Bounds on the magnetization of the Hubbard model with exchange on a chain with four-rings and three sites per cell at n = 1

Spin-½ electrons move on an infinite one-dimensional lattice with sites A, B and C in each cell. Each cell's bonds, with the far end's cell offset in brackets, are of three types:
  α: A–B, A–B(1)
  β: A–C
  γ: A–C(1), C–A(1)
Coordination numbers are 5 for A, 2 for B, and 3 for C.

  H = Σ_bonds [−t T_ij + J S_i·S_j] + Σ_sites (U/2) q_i²,

with T_ij = Σ_σ (c†_iσ c_jσ + h.c.), q_i = n_i − 1 and S_i the spin at i. Here t = 1, J = 2 and U = 12. There is n = 1 electron per site. Let m be twice the total Sᶻ per site, and e(m) the lowest energy per site at that m. How large can m be in a ground state, with and without a field term −b m?

Bounds are rounded outwards (lower ones down, upper ones up), the lines' intercepts down, trial values Φ up and the exact e(1) in the safe direction; a tiny safety margin can shift even round values. Percentages come from the printed numbers, and the percentage of saturation is rounded up.

Lower bounds come from Anderson's argument. In a symmetry-averaged state equivalent terms have equal means, so one cell of H − 2bSᶻ has the same mean as any cluster operator h with the same total coefficient for each type of term. That mean is at least the lowest level of h over all particle numbers. The coefficients are optimized on the sites A0 C0 A1 B1, and then on A0 C0 A1 B1 C1 A2 B2, there with T_ij and S_i·S_j allowed on further pairs, in 4 s a point. Sites are named by position, so B1 is site B of cell 1. Upper bounds are from matrix-product states of bond dimension up to 56. The gap between the two is given relative to the energy 1.362 that the lowest trial state gains over uncorrelated sites, filled at random so as to minimize just the on-site terms. These have energy 0.

At m = 1/9, with sites numbered from 1 as listed, the coefficients on four sites, at b = 0.8, round to
  h = −0.68 T_14 − 1.32 T_34 − T_12 − 2 T_23 + 0.9 S_1·S_4 + 3.1 S_3·S_4 + 2 S_1·S_2 + 4 S_2·S_3 − 0.54 q_1² + 6.54 q_3² + 6 q_4² + 6 q_2² − 1.46 Sᶻ_1 − 0.14 Sᶻ_3 − 1.6 Sᶻ_4 − 1.6 Sᶻ_2.
With 0, 1, 2, … electrons the lowest levels are about 18.00, 8.81, 0.45, −6.44, −6.595, −6.44, 0.45, 8.81, 18.00. The proved minimum gives e ≥ [−6.5952 + 0.8 × 1/3]/3 ≥ −2.110.

At m = 7/9, the coefficients on four sites, at b = 4.62, round to
  h = −0.69 T_14 − 1.31 T_34 − T_12 − 2 T_23 + 2.31 S_1·S_4 + 1.69 S_3·S_4 + 2 S_1·S_2 + 4 S_2·S_3 − 0.62 q_1² + 6.62 q_3² + 6 q_4² + 6 q_2² − 3.74 Sᶻ_1 − 5.5 Sᶻ_3 − 9.24 Sᶻ_4 − 9.24 Sᶻ_2.
The levels are about 18.00, 5.45, −4.97, −11.360, −11.360, −11.360, −4.97, 5.45, 18.00. The proved minimum gives e ≥ [−11.3602 + 4.62 × 7/3]/3 ≥ −0.194.

The table's other lower bounds, including all those on 7 sites, come from separate certificates that are not shown. Unless stated otherwise, what follows uses the better lower bound in each row. Full polarization is m = 1. Each certificate holds at every m, as a line of slope b below e(m).
m | lower bound, 4 sites | lower bound, 7 sites | upper bound | gap | the better bound's line
0 | −2.153 | −1.571 | −1.357 | 16% | −1.571
1/9 | −2.110 | −1.571 | −1.358 | 16% | −1.573 + 0.018m
1/3 | −1.754 | −1.441 | −1.362 | 5.8% | −2.115 + 2.021m
5/9 | −1.190 | −0.904 | −0.819 | 6.2% | −2.654 + 3.15m
2/3 | −0.707 | −0.547 | −0.476 | 5.2% | −2.729 + 3.272m
7/9 | −0.194 | −0.143 | −0.082 | 4.5% | −3.557 + 4.389m
The fully polarized state is a single product state, with e(1) = 5/6 exactly.

Without a field, no line may lie above a trial energy at the ground state's m. Here the state with m = 1/3 reaches −1.362, so m ≤ (−1.362 + 2.115)/2.021 ≤ 0.38. That is 38% of saturation at most. By convexity and spin reversal e(0) is the minimum, so full polarization costs at least 0.833 + 1.362 = 2.195 and at most 0.834 + 1.571 = 2.405 per site. To beat the state with m = 7/9, saturation needs b ≥ (0.833 + 0.082)/(2/9) ≥ 4.117.

In a field, m minimizes e − bm. A line a + sm and a trial value Φ of e − bm then require a + (s − b)m ≤ Φ.
  At b = 1 the state with m = 1/3 reaches −1.695, so m ≥ (−1.695 + 1.573)/(0.018 − 1) ≥ 0.12 and m ≤ (−1.695 + 2.115)/(2.021 − 1) ≤ 0.42.
  At b = 2 the state with m = 1/3 reaches −2.028, so m ≥ (−2.028 + 1.573)/(0.018 − 2) ≥ 0.22 and m ≤ (−2.028 + 2.654)/(3.15 − 2) ≤ 0.55.
  At b = 2.5 the state with m = 5/9 reaches −2.207, so m ≥ (−2.207 + 1.573)/(0.018 − 2.5) ≥ 0.25 and m ≤ (−2.207 + 2.729)/(3.272 − 2.5) ≤ 0.68.
  At b = 3.5 the state with m = 2/3 reaches −2.809, so m ≥ (−2.809 + 2.115)/(2.021 − 3.5) ≥ 0.46 and m ≤ (−2.809 + 3.557)/(4.389 − 3.5) ≤ 0.85.

Convexity also brackets the field that holds a given m between chords (lower limits under 0.01 are left out):
  m = 1/9: b ≤ (−1.362 + 1.571)/(2/9) ≤ 0.95
  m = 1/3: b ≤ (−0.819 + 1.441)/(2/9) ≤ 2.80
  m = 5/9: b ≥ (−0.904 + 1.362)/(2/9) ≥ 2.06 and b ≤ (−0.082 + 0.904)/(2/9) ≤ 3.70
  m = 2/3: b ≥ (−0.547 + 0.819)/(1/9) ≥ 2.44 and b ≤ (0.834 + 0.547)/(1/3) ≤ 4.15
  m = 7/9: b ≥ (−0.143 + 0.819)/(2/9) ≥ 3.04 and b ≤ (0.834 + 0.143)/(2/9) ≤ 4.40